Stretching zero-point energy of thiophosgene

Consider the 3 bonds of thiophosgene (SMILES S=C(Cl)Cl), leaving out all other motion: 1 is C–S (1.598 Å, a = 1.84 Å⁻¹); 2 and 3 are C–Cl (1.739 Å, a = 1.89 Å⁻¹). With Δrᵢ a bond's extension and aᵢ its Morse parameter, let xᵢ = aᵢΔrᵢ ∈ ℝ, pᵢ = −i∂/∂xᵢ and yᵢ = 1 − exp(−xᵢ). Wilson's kinetic matrix and B3LYP/def2-TZVPP force constants, rounded and without couplings under 0.4%, give symmetric matrices g and f. In cm⁻¹, H = p·gp + y·fy, with

p·gp = 6.54p₁² + 6.74(p₂² + p₃²) − 5.5(p₁p₂ + p₁p₃) − 3.6p₂p₃,
y·fy = 49500y₁² + 21900(y₂² + y₃²) + 9500(y₁y₂ + y₁y₃) + 8300y₂y₃.

Bound its lowest eigenvalue E. All claims are about this model, not about experiment.

Bounds, including any figure marked "at least", are rounded outwards (lower ones down, upper ones up); within lower bounds, ε and d·η/2 are rounded up, and the bonds' energies down, while the full N is shrunk slightly. The percentages below come from the printed numbers.

Uncoupled, each bond would be a Morse oscillator with energy √(gᵢᵢfᵢᵢ) − gᵢᵢ/4, in all 567.338 + 2·382.510 = 1332.358. Since |2gᵢⱼpᵢpⱼ| ≤ ε(gᵢᵢpᵢ² + gⱼⱼpⱼ²) for ε = |gᵢⱼ|/√(gᵢᵢgⱼⱼ), and likewise for f, paying for the cross terms leaves the shares (0.17, 0.317, 0.317) of the gᵢᵢ and (0.71, 0.665, 0.665) of the fᵢᵢ. So E ≥ 197.39 + 2·175.86 = 549.11, and with one quantum in bond 2 the next level is at least 897.63.

Completing a square with any vector field F(x) gives p·gp ≥ div F − F·g⁻¹F. Take F = N(y − η) for a matrix N with diagonal d, so that div F = Σdᵢ(1 − yᵢ), and put η = f⁻¹d/2. What remains is a quadratic form, and

E ≥ tr N − d·η/2 whenever f − Nᵀg⁻¹N ⪰ 0.

For N = diag(334.2, 227.5, 227.5) that matrix has the pivots 17400, 5860, 42.4, and E ≥ 789.2 − 1.33. The choice N = √(gf) makes the matrix vanish. Its trace is half the sum of the harmonic frequencies 504.0, 778.7, 1160.4, which before their rounding is at least 1221.57. It has d = (533.30, 344.14, 344.14) and η = (0.00427, 0.00583, 0.00583), whose unrounded values give d·η/2 ≤ 3.15. A rounded version that passes the test exactly is N = [533.29, −48.75, −48.75; −135.37, 344.13, −45.2; −135.37, −45.2, 344.13], which gives 1218.40.

From above, take the product of exp(−bᵢ(1 − mᵢ)xᵢ + bᵢyᵢ), with b = (87, 57, 57) and means ⟨y⟩ = m = (0.00449, 0.00656, 0.00656). Its energy is 664.87 (kinetic) + 664.90 (variances) + 3.80 (m·fm). Ritz's method multiplies it by polynomials in y. Each distance below is to the best opposite bound, 1218.42 or 1218.82, relative to the anharmonic correction 3.15.

method | bound | distance | time
N diagonal | ≥ 787.87 | 13700% | 20 ms
N full (9 entries) | ≥ 1218.42 | 13% | 3 ms
degree 0 (1 function) | ≤ 1333.6 | 3660% | 20 ms
degree 2 (10 functions) | ≤ 1236.7 | 580% | 30 ms
degree 4 (35 functions) | ≤ 1222.2 | 120% | 20 ms
degree 6 (84 functions) | ≤ 1219.6 | 37% | 20 ms
degree 8 (165 functions) | ≤ 1218.96 | 17% | 30 ms
degree 12 (455 functions) | ≤ 1218.82 | 13% | 30 ms
degree 16 (969 functions) | ≤ 1218.82 | 13% | 40 ms

Temple's inequality cannot start, since 897.63 is 321 below the trial energy. So 1218.42 ≤ E ≤ 1218.82 for thiophosgene, and the uncoupled value is too high by at least 110.

Forcing some entries of N to zero, and maximizing its trace again, shows what the 2 kinds of pair with the largest |NᵢⱼNⱼᵢ| are worth; the loss is the fall in the lower bound. Couplings are relative to the geometric mean of the diagonal, and the correlation of the y's is the Ritz state's.

pairs | bonds | in g | in f | correlation | loss
(1,2) (1,3) | C–S, C–Cl | −0.414 | 0.144 | −0.279 | 260
(2,3) | C–Cl, C–Cl | −0.267 | 0.189 | −0.257 | 73

Gaps and ratios use the printed bounds unless stated. Intermediate decimals and uncertified values are each rounded from full precision. The final lower bound is that of the full N, kept to eight decimals. The rounded N that is printed proves less.